Smearing bounds for a quantum plasma of four species

Point charges Z fill space on a rigid background of charge density −3/(4πr_s³), with Coulomb forces, in Hartree units. We bound the ground-state energy per particle, ε, at r_s = 0.08, 0.4, 0.8 and 4.

Species | Fixed share | Z | Mass | Statistics
A | 0.4 | 2 | 1 | Fermi, two flavours
B | 0.1 | 3 | 2 | Bose
C | 0.4 | 4 | 3 | Bose
D | 0.1 | 5 | 5 | Fermi, four flavours

Bounds are rounded outwards (lower ones down, upper ones up), and each species' trial energy is rounded up. Gaps come from the printed numbers.

Following Lieb and Narnhofer, smear each charge over a radius R, with a share Q(y) of it within yR. By Newton's theorem that lowers the repulsion, and with the self-energies Z²α/R added the electrostatic energy is positive. Here α = (1 + ∫₀¹Q²/y² dy)/2. The background costs ZβR²/(2r_s³) more, with β = ∫₀¹y² dQ. The best R = r_s∛(Zα/β) bounds the potential energy by −cZ^(5/3)/r_s, where c = (3/2)∛(α²β).

(a) The density ∝ (1 + y²)(1 − y²)² has Q = (105/32)y³ − (63/32)y⁵ − (45/32)y⁷ + (35/32)y⁹, so Q²/y² = (11025/1024)y⁴ − (6615/512)y⁶ − (5481/1024)y⁸ + (3255/256)y¹⁰ − (2385/1024)y¹² − (1575/512)y¹⁴ + (1225/1024)y¹⁶. Then 2α = 1 + 2205/1024 − 945/512 − 609/1024 + 3255/2816 − 2385/13312 − 105/512 + 1225/17408 = 3780/2431, and β = 63/32 − 45/32 − 35/32 + 315/352 = 4/11. So ∛(α/β) = 1.288 and c ≤ 0.9053.

(b) The density ∝ y(1 + y²)(1 − y⁵) has Q = (99/85)y⁴ + (66/85)y⁶ − (44/85)y⁹ − (36/85)y¹¹, so Q²/y² = (9801/7225)y⁶ + (13068/7225)y⁸ + (4356/7225)y¹⁰ − (8712/7225)y¹¹ − (12936/7225)y¹³ − (4752/7225)y¹⁵ + (1936/7225)y¹⁶ + (3168/7225)y¹⁸ + (1296/7225)y²⁰. Then 2α = 1 + 9801/50575 + 1452/7225 + 396/7225 − 726/7225 − 924/7225 − 297/7225 + 1936/122825 + 3168/137275 + 432/50575 = 802065/653429, and β = 66/85 + 99/170 − 36/85 − 396/1105 = 15/26. So ∛(α/β) = 1.021 and c ≤ 0.9019.

(c) The density ∝ (1 + 5y³)(1 − y³) has Q = (3/4)y³ + (3/2)y⁶ − (5/4)y⁹, so Q²/y² = (9/16)y⁴ + (9/4)y⁷ + (3/8)y¹⁰ − (15/4)y¹³ + (25/16)y¹⁶. Then 2α = 1 + 9/80 + 9/32 + 3/88 − 15/56 + 25/272 = 262197/209440, and β = 9/20 + 9/8 − 45/44 = 243/440. So ∛(α/β) = 1.043 and c ≤ 0.9006.

The uniform ball has α = β = 3/5 and c = 9/10, the best of these. Here ⟨Z^(5/3)⟩ = 0.4 × 3.17480 + 0.1 × 6.24025 + 0.4 × 10.0794 + 0.1 × 14.6201 = 7.38772, which one radius for all would raise to ∛(⟨Z²⟩²⟨Z⟩) = ∛(11.4² × 3.2) = 7.46426. Ideal Fermi seas bound the kinetic energy by (0.4 × 0.276238 + 0.1 × 0.0138119)/r_s² = 0.111876/r_s². From above, fermions take the best of a Fermi sea, a polarized one and a polarized determinant of Gaussians on a bcc lattice while bosons take a Bogoliubov state or a bcc crystal of Gaussians. The species are either mixed but independent, or apart in neutral domains, and the table has each one's energy per particle.

r_s | 0.08 | 0.4 | 0.8 | 4
ε ≥, uniform balls of one radius | −66.50 | −16.10 | −8.223 | −1.673
ε ≥, (a) | −66.13 | −16.03 | −8.186 | −1.666
ε ≥, (b) | −65.81 | −15.96 | −8.154 | −1.659
ε ≥, (c) | −65.69 | −15.94 | −8.142 | −1.657
ε ≥, uniform balls with R ∝ ∛Z | −65.64 | −15.93 | −8.137 | −1.656
A mixed | 31.71 (sea) | −0.56 (sea) | −0.757 (polarized) | −0.315 (crystal)
B mixed | −11.79 (Bogoliubov) | −4.12 (crystal) | −2.388 (crystal) | −0.564 (crystal)
C mixed | −36.57 (crystal) | −13.07 (crystal) | −7.242 (crystal) | −1.638 (crystal)
D mixed | −62.01 (crystal) | −15.28 (crystal) | −7.987 (crystal) | −1.689 (crystal)
ε ≤, mixed | −9.32 | −7.39 | −4.237 | −1.006
A apart | 90.58 (sea) | 0.72 (sea) | −0.730 (sea) | −0.446 (crystal)
B apart | −24.62 (Bogoliubov) | −6.78 (crystal) | −4.422 (crystal) | −1.167 (crystal)
C apart | −42.51 (Bogoliubov) | −15.72 (crystal) | −8.866 (crystal) | −2.040 (crystal)
D apart | −97.75 (crystal) | −26.81 (crystal) | −14.274 (crystal) | −3.086 (crystal)
ε ≤, apart | 7.00 | −9.35 | −5.708 | −1.419
best gap/(0.9⟨Z^(5/3)⟩/r_s) | 68% | 40% | 29% | 14%